Ground-state bootstrap of two planar rotors with cosine coupling

The angles φⱼ have period 2π, and nⱼ = −i ∂/∂φⱼ has no cut-off. H = n₁² + n₂² + V, with
  V = cos φ₂ + 4 cos(φ₁ − φ₂).
Bound the ground energy E₀ on both sides.

Bounds, including derived ones, are rounded outwards (lower ones down, upper ones up). Gaps and growth factors come from the printed numbers.

The ground state is invariant under (φ₁, φ₂) → (−φ₁, −φ₂). For an angle θ, write i[H, θ] = 2κm with [θ, m] = i, and V′ = i[m, V]. The stationarity of m sin tθ is the recursion 2κt⟨m cos tθ m⟩ = ⟨V′ sin tθ⟩ − ½κt³⟨cos tθ⟩. For instance, at t = 1:
  θ = φ₁ − φ₂: κ = 2, m = 0.5n₁ − 0.5n₂, V′ = 0.5 sin φ₂ − 4 sin(φ₁ − φ₂)
    ⟨m cos θ m⟩ = (−8 − ⟨cos φ₁⟩ − 4⟨cos(φ₁ − φ₂)⟩ + ⟨cos(φ₁ − 2φ₂)⟩ + 8⟨cos(2φ₁ − 2φ₂)⟩)/16
  θ = φ₂: κ = 1, m = n₂, V′ = −sin φ₂ + 4 sin(φ₁ − φ₂)
    ⟨m cos θ m⟩ = −0.25 − ⟨cos φ₁⟩ − 0.25⟨cos φ₂⟩ + 0.25⟨cos 2φ₂⟩ + ⟨cos(φ₁ − 2φ₂)⟩

For a real periodic F, H is the local energy ε = (H exp F)/exp F plus a positive form in the operators ∂ⱼ − ∂ⱼF. Take
  F = −0.3 cos φ₂ − 0.8 cos(φ₁ − φ₂)
  ∂₁F = 0.8 sin(φ₁ − φ₂)
  ∂₂F = 0.3 sin φ₂ − 0.8 sin(φ₁ − φ₂)
  ε = −0.685 − 0.24 cos φ₁ + 0.7 cos φ₂ + 2.4 cos(φ₁ − φ₂) + 0.045 cos 2φ₂ + 0.24 cos(φ₁ − 2φ₂) + 0.64 cos(2φ₁ − 2φ₂)
A sum of squares proves ε ≥ −3.16, so E₀ ≥ −3.16. With more harmonics,
  F = 0.27 cos φ₁ − 0.65 cos φ₂ − 0.96 cos(φ₁ − φ₂) − 0.03 cos 2φ₂ − 0.02 cos(φ₁ − 2φ₂) − 0.04 cos(2φ₁ − 2φ₂)
  ε = −1.1785 − 0.3612 cos φ₁ + 0.5126 cos φ₂ + 0.03165 cos 2φ₁ − 0.0576 cos(φ₁ + φ₂) + 1.9004 cos(φ₁ − φ₂) + 0.09665 cos 2φ₂ − 0.3112 cos(2φ₁ − φ₂) + 0.5456 cos(φ₁ − 2φ₂) + 0.039 cos 3φ₂ + 0.5962 cos(2φ₁ − 2φ₂) + 0.0836 cos(φ₁ − 3φ₂) + 0.0018 cos 4φ₂ − 0.0216 cos(3φ₁ − 2φ₂) + 0.1096 cos(2φ₁ − 3φ₂) + 0.0024 cos(φ₁ − 4φ₂) + 0.1536 cos(3φ₁ − 3φ₂) + 0.0058 cos(2φ₁ − 4φ₂) + 0.0048 cos(3φ₁ − 4φ₂) + 0.0064 cos(4φ₁ − 4φ₂)
Now ε ≥ −2.82, so E₀ ≥ −2.82.

At level L, an operator O combines products of up to L of V's exponentials, and of up to L − 1 with one nⱼ. Every state has ⟨O†O⟩ ≥ 0, and the ground state is stationary and has ⟨O†[H, O]⟩ ≥ 0 too. The least and greatest ⟨H⟩ that they allow bound E₀, by exactly checked semidefinite duals. The gap is from the lower bound to the best trial energy, relative to the zero-point energy, E₀ − min V ≈ 2.37.

L | operators | lower, from ⟨O†O⟩ alone | lower | upper | gap | seconds
1 | 7 | −2.92 | −2.86 | none | 0.097 | 0.04
2 | 23 | −2.659 | −2.6400 | −1.94 | 0.0040 | 0.1
3 | 51 | −2.6370 | −2.63082 | −2.52 | 1.2×10⁻⁴ | 0.8
4 | 91 | −2.6328 | −2.6305400 | −2.587 | 2.7×10⁻⁶ | 8

Trial states give E₀ ≤ −2.25 (a product state) and E₀ ≤ −2.6305336 (all |nⱼ| ≤ 15). With constraints left out at level 2:

restriction | lower | distance from the best trial energy grows by
no exponential multiplies an nⱼ | −2.691 | ×6.4
only multiples of one term's angle | −2.643 | ×1.3
no product of two exponentials | −2.671 | ×4.3
no new operator uses φ₁ − φ₂ | −2.78 | ×16
no new operator uses φ₂ | −2.687 | ×6.0

The constraints bound other means too. The last two columns are uncertified.

mean of | certified at level 2, with ⟨H⟩ ≤ the trial energy | an optimum of ⟨O†O⟩ ≥ 0 at level 1 | product state
cos(φ₁ − φ₂) | [−0.758, −0.744] | −0.76 | −0.67
cos φ₂ | [−0.716, −0.672] | −0.71 | −0.83
n₁² | [0.477, 0.518] | 0.38 | 0.57
n₁n₂ | [−0.356, −0.329] | −0.26 | 0 within 10⁻⁴
n₂² | [0.560, 0.598] | 0.44 | 0.66

O = −sin φ₂ − 0.4 sin(φ₁ − φ₂) has zero mean, ⟨O[H, O]⟩ ≤ 0.423 and ⟨O²⟩ ≥ 0.324, so E₁ − E₀ ≤ 1.306 (diagonalization gives 0.838). Second-order perturbation theory gives −4.50, which is provably too low. The harmonic approximation min V + ½Σω, with min V ≈ −5 and ω ≈ 0.97, 4.13, gives −2.45, which is provably too high.